Three different atoms in a one-dimensional trap

Atoms A, B and C of masses 2, 1 and 1 move on a continuous line, each in a harmonic trap with ħ = ω = 1. Pairs repel by gδ(x − x′), with g(AB) = 0, g(AC) = 0.5 and g(BC) = 0.5. E is the third level of odd parity of the internal motion, without the centre of mass's ½.

Bounds are rounded outwards (lower ones down, upper ones up). Gaps come from the printed numbers.

In mass-scaled coordinates this is a plane oscillator, where a pair of reduced mass μ makes a δ line of strength γ = g√μ: 0.5√(2/3) = 0.40825 for AC and 0.5√(1/2) = 0.35355 for BC. Each ordering fills a wedge of angle φ, with cos²φ = (2/3) × (2/3)/2² = 1/9 (70.529°) for BAC, cos²φ = (2/3) × (1/2)/1² = 1/3 (54.736°) for ABC and cos²φ = (2/3) × (1/2)/1² = 1/3 (54.736°) for ACB. Free levels are 2, 2, 4, 4, 4, 4, 6, 6, …, and hard cores on all three pairs give 1 + 180°/54.736° in ACB, so 4 ≤ E ≤ 4.289.

Weinstein weakens each line by letting it act on only n Hermite modes. With G their free resolvent, each negative eigenvalue of 1/γ + G(ε) is a level lifted above ε. One mode for each line lifts this level by less than 0.01.

Rayleigh–Ritz with polynomials in each wedge's polar coordinates gives upper bounds. Gaps are relative to ħω.
n | trial functions | lower | upper | gap | time
1 | hard cores | 4.00 | 4.29 | 29% | 30 ms
2 | 18 | 4.00 | 4.14 | 14% | 40 ms
4 | 60 | 4.004686 | 4.004731 | 0.0045% | 40 ms
8 | 126 | 4.00468687 | 4.00468691 | 4.0×10⁻⁶% | 70 ms
So 4.00468687 ≤ E ≤ 4.00468691. Eight modes give 4.000 without AC (whose trial ⟨V⟩ is 0.002) and 4.000 without BC (whose trial ⟨V⟩ is 0.003).

The same methods enclose the other low levels of this symmetry.
level | free | bounds (lower at n = 8) | all cores hard
lowest | 2 | [2.075537, 2.075538] | 1 + 180°/70.529° ≈ 3.552 in BAC
second | 2 | [2.305578, 2.305580] | 1 + 180°/54.736° ≈ 4.289 in ABC
fourth | 4 | [4.060650, 4.060652] | 3 + 180°/70.529° ≈ 5.552 in BAC
fifth | 4 | [4.244155, 4.244156] | 1 + 360°/70.529° ≈ 6.104 in BAC
sixth | 4 | [4.269329, 4.269334] | 3 + 180°/54.736° ≈ 6.289 in ABC

Scaling all couplings:
g(AC), g(BC) | lower at n = 16 | upper
0.05, 0.05 | 4.0004612 | 4.0004613
0.25, 0.25 | 4.0023227 | 4.0023228
1, 1 | 4.0095376 | 4.0095377
5, 5 | 4.0526403 | 4.0526408